Interstitial ordering on the NbO net, with V₁, V₂ and V₄

The infinite NbO net consists of the integer points (x, y, z) with one or two odd coordinates, with metric R² = x² + y² + z². Each site has an occupation n = 0 or 1, and H = Σ V nᵢnⱼ, counting each pair once, with couplings labelled by symmetry class. The particles model guest atoms in the octahedral holes of a bcc metal, ignoring any lower symmetry of the host.

class | R² | example | pairs per site
1 | 1 | (1,0,0) to (1,1,0) | 2
2 | 2 | (1,0,0) to (0,1,0) | 4
4 | 4 | (0,1,0) to (2,1,0), a site at its midpoint | 2

Bound the least energy per site E₀ at each filling θ from 0 to 1/2, for (V₁, V₂, V₄) = (3, 2, −1), (4, 2, 1) and (4, 1, 1).

With spatial averages θ = ⟨n⟩ and P = ⟨nᵢnⱼ⟩, the energy per site is E = 2V₁P₁ + 4V₂P₂ + 2V₄P₄. An inequality that holds in every state of a small cluster can be averaged over all the cluster's symmetry images. That makes it a linear constraint on these moments in any configuration, periodic or not. Below, a, b, c, … are the values on a cluster's sites, in order, and brackets give the classes of their pairs. Coexisting domains of two structures attain the chord between their points (θ, E). Kanamori's method proves a chord to be E₀ by writing E minus the chord as a sum of nonnegative terms.

For (3, 2, −1), E = 6P₁ + 8P₂ − 2P₄. A search of periodic cells suggests these structures, with moments (θ, P₁, P₂, P₄):
I: the empty lattice; (0, 0, 0, 0); E = 0
II: particles only where x + y ≡ 0 mod 2 (3-site cell); (1/3, 0, 0, 1/3); E = −2/3
III: vacancies only where x + y ≡ 0 mod 2 (3-site cell); (2/3, 1/3, 1/3, 2/3); E = 10/3

On the pair a (0,1,0), b (2,1,0) [in class 4], L₁ = ⟨b(1−a)⟩ = θ − P₄ ≥ 0.
Chord I–II is exact, as E + 2θ = 2L₁ + 6P₁ + 8P₂ ≥ 0.
On the equilateral triangle a (1,0,0), b (0,1,0), c (0,0,1) [all pairs in class 2], the integer N = a+b+c has ⟨N⟩ = 3θ and ⟨N²⟩ = 3θ + 6P₂, so (N−1)(N−2) ≥ 0 gives L₂ = 1 − 3θ + 3P₂ ≥ 0.
On (1,0,0), (0,1,0), (1,1,0) [ac, bc in class 1; ab in 2], (a+b+c−1)(a+b+c−2) ≥ 0 gives L₃ = 1 − 3θ + 2P₁ + P₂ ≥ 0.
Chord II–III is exact, as E − (12θ − 14/3) = 2L₁ + (5/3)L₂ + 3L₃ ≥ 0.

So at chemical potential μ the ground state has θ = 1/3 for −2 < μ < 12. A linear program at fixed θ also bounds E₀, starting from the range that the one-site moment leaves each term alone (Fréchet's inequalities). At the θ of II these already give E₀ ≥ −2/3, which it attains. The L add nothing there.

For (4, 2, 1), E = 8P₁ + 8P₂ + 2P₄. The candidates are:
I: θ = 0, E = 0
IV: particles only at (1,2,0), (0,0,1), (3,0,1), (0,3,1), (1,0,4), with periods (1,1,1), (2,2,−4), (2,−4,2) (27-site cell); (5/27, 0, 0, 0); E = 0
V: particles only where x + 3y + 2z ≡ 1 mod 6 (9-site cell); (2/9, 0, 0, 1/18); E = 1/9
II: θ = 1/3, E = 2/3
VI: particles only where x + 3y + 2z ≡ 1, 3 mod 6 (9-site cell); (4/9, 1/9, 1/9, 5/18); E = 7/3
VII: vacancies only where x + 3y + 2z ≡ 1, 3 mod 6 (9-site cell); (5/9, 2/9, 2/9, 7/18); E = 13/3

Chord I–IV is exact, as E = 8P₁ + 8P₂ + 2P₄ ≥ 0.
On the centred square a (1,0,0), b (0,1,0), c (1,1,0), d (2,1,0), e (1,2,0) [ac, bc, cd, ce in 1; ab, ad, be, de in 2; ae, bd in 4], N = a+b+c+d+e has ⟨N⟩ = 5θ and ⟨N²⟩ = 5θ + 8P₁ + 8P₂ + 4P₄, so (N−1)(N−2) ≥ 0 gives L₄ = 1 − 5θ + 4P₁ + 4P₂ + 2P₄ ≥ 0.
On a cluster of 18 sites, optimized weights (not listed), checked on all 2¹⁸ states, give L₅ = 5 − 26θ + 33P₁ + 76P₂ + 21P₄ ≥ 0.
Chord IV–V is not proved: E − (3θ − 31/53) = (11/53)L₄ + (4/53)L₅ + (248/53)P₁ + (76/53)P₂ ≥ 0 falls 14/477 short, at moments (11/53, 0, 0, 1/53) for which no structure was found.
Chord V–II is exact, as E − (5θ − 1) = L₄ + 4P₁ + 4P₂ ≥ 0.
On the sites of L₄, N = a+b+2c+d+e has ⟨N⟩ = 6θ and ⟨N²⟩ = 8θ + 16P₁ + 8P₂ + 4P₄, so (N−2)(N−3) ≥ 0 gives L₆ = 3 − 11θ + 8P₁ + 4P₂ + 2P₄ ≥ 0.
Chord II–VI is exact, as E − (15θ − 13/3) = (4/3)L₂ + L₆ ≥ 0.
On the sites of L₄, N = a+b+c+d+e has ⟨N⟩ = 5θ and ⟨N²⟩ = 5θ + 8P₁ + 8P₂ + 4P₄, so (N−2)(N−3) ≥ 0 gives L₇ = 3 − 10θ + 4P₁ + 4P₂ + 2P₄ ≥ 0.
Chord VI–VII is exact, as E − (18θ − 17/3) = (2/3)L₂ + 2L₃ + L₇ ≥ 0.
So θ = 1/3 for 5 < μ < 15 and θ = 4/9 for 15 < μ < 18. This leaves out the structures next to an unproved chord.

For (4, 1, 1), E = 8P₁ + 4P₂ + 2P₄. The candidates are:
I: θ = 0, E = 0
IV: θ = 5/27, E = 0
V: θ = 2/9, E = 1/9
II: θ = 1/3, E = 2/3
VIII: particles only at (3,0,0), (0,1,0), (2,1,0), (1,2,0), (1,3,0), (0,0,1), (1,0,1), (2,1,1), (0,2,1), (1,1,2), (1,0,3), (0,1,3), with periods (2,2,2), (2,−2,2), (−2,2,2) (24-site cell); (1/2, 1/8, 1/4, 1/4); E = 5/2

Chord I–IV is exact, as E = 8P₁ + 4P₂ + 2P₄ ≥ 0.
On a cluster of 18 sites, optimized weights (not listed), checked on all 2¹⁸ states, give L₈ = 8 − 41θ + 42P₁ + 78P₂ + 30P₄ ≥ 0.
Chord IV–V is not proved: E − (3θ − 67/113) = (35/113)L₄ + (4/113)L₈ + (596/113)P₁ + (36/113)P₄ ≥ 0 falls 38/1017 short, at moments (23/113, 0, 1/226, 0) for which no structure was found.
Chord V–II is exact, as E − (5θ − 1) = L₄ + 4P₁ ≥ 0.
Chord II–VIII is exact, as E − (11θ − 3) = L₆ ≥ 0.
So θ = 1/3 for 5 < μ < 11. This leaves out the structures next to an unproved chord. At θ = 1/2 the linear program's bound, with Fréchet's inequalities always kept, drops from 5/2 to 2 without L₆. No other single L matters there.

The searches whose results were kept took 1 s.